Frustrating spins 7/2 on a tetrahedron with a dangling site

All 5 sites have spin s = 7/2. H = Σ J Sᵢ·Sⱼ over 7 bonds:
J = 4 on 1–2, 2–3
J = 1 on 2–4, 4–5
J = x on 1–3, 1–4, 3–4
As x rises from 0, bound the first point x* at which the ground state's total spin changes.

Bounds are rounded outwards (lower ones down, upper ones up), and the intercepts and slopes of the states' lines are rounded up. Percentages come from the printed bounds.

Write H = A + xB. For x ≤ 0, Lieb–Mattis applies to the sublattices {1,3,4} and {2,5}, of spins 3×7/2 = 21/2 and 2×7/2 = 7, so S = 7/2. Let E be the lowest energy with S = 7/2, and F that of the other 17 sectors. Certified diagonalization (0.1 s) gives, at x = 0:
S | multiplets | energy ≥ | slope ⟨B⟩ ≤
1/2 | 80 | −118.453 | 4.426
3/2 | 154 | −124.705 | 12.922
5/2 | 216 | −130.875 | 23.280
7/2 | 260 | −137.124 | 35.130
9/2 | 280 | −135.406 | 34.432
11/2 | 280 | −133.157 | 33.838
13/2 | 264 | −130.281 | 33.517
The 11 sectors left out have energy ≥ −126.675.

Split B into solvable pieces, with S(…) summing spins:
  0.5 S(1,3,4)² ≥ 0.5×(1/2)×(3/2) = 0.375
Subtract the squares' s(s+1) terms, 1.5×15.75 = 23.625. So B ≥ 0.375 − 23.625 = −23.25. By Weyl, F ≥ −135.406 − 23.25x while E's state at x = 0 gives E ≤ −137.123 + 35.13x, so x* ≥ 1.717/58.38 ≥ 0.0294.

E and F are concave, so they lie above their chords and below their states' lines ⟨A⟩ + x⟨B⟩. The spin holds while one of E's lines is under F's chords, and has changed once one of F's lines is under E's chords. A coarse scan first finds the spin changed at x = 5, so start there.
x = 5: E ≥ −186.493 with line −109.88 − 15.322x, and F ≥ −188.075 (S = 5/2) with line −95.439 − 18.527x.
  −137.123 + 35.13x minus F's chord is −1.717 at 0 and 226.602 at 5, so x* ≥ 5×1.717/228.319 ≥ 0.037.
  −95.439 − 18.527x minus E's chord is 41.685 at 0 and −1.581 at 5, so x* ≤ 5×41.685/43.266 ≤ 4.82.
x = 2: E ≥ −141.498 with line −112.715 − 14.39x, and F ≥ −135.881 (S = 5/2) with line −110.118 − 12.88x.
  −137.123 + 35.13x minus F's chord is −1.717 at 0 and 69.018 at 2, so x* ≥ 2×1.717/70.735 ≥ 0.048.
  −95.439 − 18.527x minus E's chord is 9.005 at 2 and −1.581 at 5, so x* ≤ 2 + 3×9.005/10.586 ≤ 4.56.
x = 1: E ≥ −127.751 with line −115.111 − 12.638x, and F ≥ −124.251 (S = 5/2) with line −114.722 − 9.527x.
  −137.123 + 35.13x minus F's chord is −1.717 at 0 and 22.258 at 1, so x* ≥ 1×1.717/23.975 ≥ 0.071.
x = 0.5: E ≥ −122.657 with line −121.552 − 2.208x, and F ≥ −121.53 (S = 5/2) with line −123.867 + 4.677x.
  −137.123 + 35.13x minus F's chord is −1.717 at 0 and 1.972 at 0.5, so x* ≥ 0.5×1.717/3.689 ≥ 0.23.
x = 0.4: E ≥ −123.7815 with line −134.2586 + 26.1931x, and F ≥ −122.8211 (S = 9/2) with line −131.8279 + 22.5172x.
  [0, 0.4] is safe: at worst, where two of E's lines meet at 2.8644/8.9369, −125.863 < −125.322.
  [0.4, 0.5] is safe: at worst, where two of E's lines meet at 12.7066/28.4011, −122.539 < −122.210.
  [0.5, 1] is safe: at worst, where two of E's lines meet at 6.441/10.43, −122.915 < −122.170.
  [1, 2] is safe: at worst, at 1, −127.749 < −124.251.
  −109.88 − 15.322x minus F's chord is −4.643 at 2 and 1.585 at 5, so x* ≥ 2 + 3×4.643/6.228 ≥ 4.23.
x = 4.4: E ≥ −177.3229 with line −110.2654 − 15.2403x, and F ≥ −176.9917 (S = 5/2) with line −95.9772 − 18.4123x.
  [2, 4.4] is safe: at worst, at 4.4, −177.322 < −176.992.
  −110.2654 − 15.2403x minus F's chord is −0.33102 at 4.4 and 1.6081 at 5, so x* ≥ 4.4 + 0.6×0.33102/1.93912 ≥ 4.5024.
  −95.9772 − 18.4123x minus E's chord is 0.33158 at 4.4 and −1.5457 at 5, so x* ≤ 4.4 + 0.6×0.33158/1.87728 ≤ 4.5060.

So 4.5024 ≤ x* ≤ 4.5060. The width is 0.080% of the lower end, and Weyl's bound reached 0.65% of that end. To first order in x, S = 5/2 would cross at (−130.875 + 137.124)/(35.13 − 23.28) ≈ 0.527. Classical spins start to cant near 0.444. Further diagonalization finds a ground state with S = 5/2 at x = 4.52 and 5; S = 3/2 at x = 10.